Hydrogen in a spherical cavity: hypervirial bounds

In atomic units, H = −½∇² − 1/r acts in the 3D continuum region r < 4, with ψ = 0 at r = 4. Use moments of the density to locate E, the lowest level with ℓ = 2, and its force on the wall at r = R = 4, meaning −∂E/∂R at fixed potential. Levels are counted within that sector.

Bounds, including intermediate ones, are rounded outwards (lower ones down, upper ones up), and the e at which the search starts is rounded down. Gaps come from the printed numbers.

With r = 4x and e = 32E, u = r × (radial function) obeys −u″ + Qu = eu, where Q = 6/x² − 8/x. Let ∫u² dx = 1 and w = u′(1)². For g(0) = 0, the commutator with g∂ + ∂g gives ⟨Dg⟩ = g(1)w, where Dg = ½g‴ + 2(e − Q)g′ − Q′g. So
  g = x: w = 2e + 8⟨1/x⟩
  g = x²: w = 4e⟨x⟩ − 12⟨1/x⟩ + 24
  g = x³: w = 6e⟨x²⟩ − 21 + 40⟨x⟩
  g = x⁴: w = 8e⟨x³⟩ − 24⟨x⟩ + 56⟨x²⟩
  g = x⁵: w = 10e⟨x⁴⟩ − 18⟨x²⟩ + 72⟨x³⟩
  g = x⁶: w = 12e⟨x⁵⟩ + 88⟨x⁴⟩
  g = x⁷: w = 14e⟨x⁶⟩ + 33⟨x⁴⟩ + 104⟨x⁵⟩
  g = x⁸: w = 16e⟨x⁷⟩ + 84⟨x⁵⟩ + 120⟨x⁶⟩
If Dg > 0 inside and g(1) ≤ 0, the two sides have opposite signs, so no level has that e. Dg is linear in e, so checking two energies excludes all between. The windows below are placed knowing the levels, from local-energy bounds.

Removing the wall at r = 4 lowers every level, to the Coulomb level n = 2 + 1 = 3, so E ≥ −1²/(2·3²) ≥ −0.05556. The search therefore starts at e = −2.

g = x − 2x² + x³ has g(1) = 0 and
  x·Dg = e(2x − 8x² + 6x³) + 32 − 69x + 40x².
At e = −2 that is 32 − 73x + 56x² − 12x³, whose coefficients of x^j(1 − x)^(3 − j) are 32, 23, 6, 3.
At e = 4 that is 32 − 61x + 8x² + 24x³, which stays above 0.59 on 0 < x < 1, coming closest near x = 0.82.
This excludes −2 ≤ e ≤ 4.

g = x − 4x³ + 3x⁴ has g(1) = 0 and
  x·Dg = e(2x − 24x³ + 24x⁴) + 8 + 84x − 232x² + 168x³.
At e = 4 that is 8 + 92x − 232x² + 72x³ + 96x⁴, which stays above 6.4 on 0 < x < 1, coming closest near x = 0.69.
At e = 8 that is 8 + 100x − 232x² − 24x³ + 192x⁴, which stays above 2.1 on 0 < x < 1, coming closest near x = 0.69.
This excludes 4 ≤ e ≤ 8.

g = 3x − 23x² + 91x³ − 166x⁴ + 134x⁵ − 39x⁶ has g(1) = 0 and
  x·Dg = e(6x − 92x² + 546x³ − 1328x⁴ + 1340x⁵ − 468x⁶) + 300 − 2463x + 7624x² − 11708x³ + 9648x⁴ − 3432x⁵.
At e = 8 that is 300 − 2415x + 6888x² − 7340x³ − 976x⁴ + 7288x⁵ − 3744x⁶, which stays above 0.25 on 0 < x < 1, coming closest near x = 0.37.
At e = 15 that is 300 − 2373x + 6244x² − 3518x³ − 10272x⁴ + 16668x⁵ − 7020x⁶, which stays above 0.36 on 0 < x < 1, coming closest near x = 0.66.
This excludes 8 ≤ e ≤ 15.

g = x − 16x² + 125x³ − 523x⁴ + 1162x⁵ − 1373x⁶ + 816x⁷ − 192x⁸ has g(1) = 0 and
  x·Dg = e(2x − 64x² + 750x³ − 4184x⁴ + 11620x⁵ − 16476x⁶ + 11424x⁷ − 3072x⁸) + 200 − 3009x + 17552x² − 50204x³ + 83664x⁴ − 93896x⁵ + 68736x⁶ − 23040x⁷.
At e = 31 that is 200 − 2947x + 15568x² − 26954x³ − 46040x⁴ + 266324x⁵ − 442020x⁶ + 331104x⁷ − 95232x⁸, which stays above 1.1 on 0 < x < 1, coming closest near x = 0.74.
At e = 41 that is 200 − 2927x + 14928x² − 19454x³ − 87880x⁴ + 382524x⁵ − 606780x⁶ + 445344x⁷ − 125952x⁸, which stays above 1.4 on 0 < x < 1, coming closest near x = 0.42.
This excludes 31 ≤ e ≤ 41.

Local-energy bounds show that the lowest level is the only one between e = 15 and 31, with the next Δ ≈ 46.3 higher. For each degree of g, linear programs extend chains of excluded windows inwards from those two values until the steps become small, each aimed part of the way to the known level and checked exactly. On what is left, any g with g(1) = 1 puts w between the extremes of Dg.
degree | new windows | e ≥ | e ≤ | gap/Δ | w ≥ | w ≤ | seconds
4 | 0 | 15 | 31 | 0.35 | 43 | 78 | 0.06
6 | 3 | 16 | 31 | 0.32 | 45 | 77 | 0.1
8 | 8 | 19.1 | 20.8 | 0.037 | 51.9 | 55.2 | 0.2
10 | 10 | 19.83 | 19.95 | 0.0026 | 53.28 | 53.52 | 0.3
12 | 13 | 19.8806 | 19.8858 | 1.1e-4 | 53.388 | 53.399 | 0.6
14 | 16 | 19.88330 | 19.88348 | 3.9e-6 | 53.39369 | 53.39407 | 0.9
The best of these give 0.6213531 ≤ E ≤ 0.6213588, and the force w/(2R³) = w/128 lies between 0.4171382 and 0.4171412.

The eigenfunction has e ≈ 19.88, ⟨1/x⟩ ≈ 1.703, ⟨x⟩ ≈ 0.6266 and ⟨x²⟩ ≈ 0.4135 (uncertified), so the first relation reads w ≈ 39.76 + 13.62 ≈ 53.4.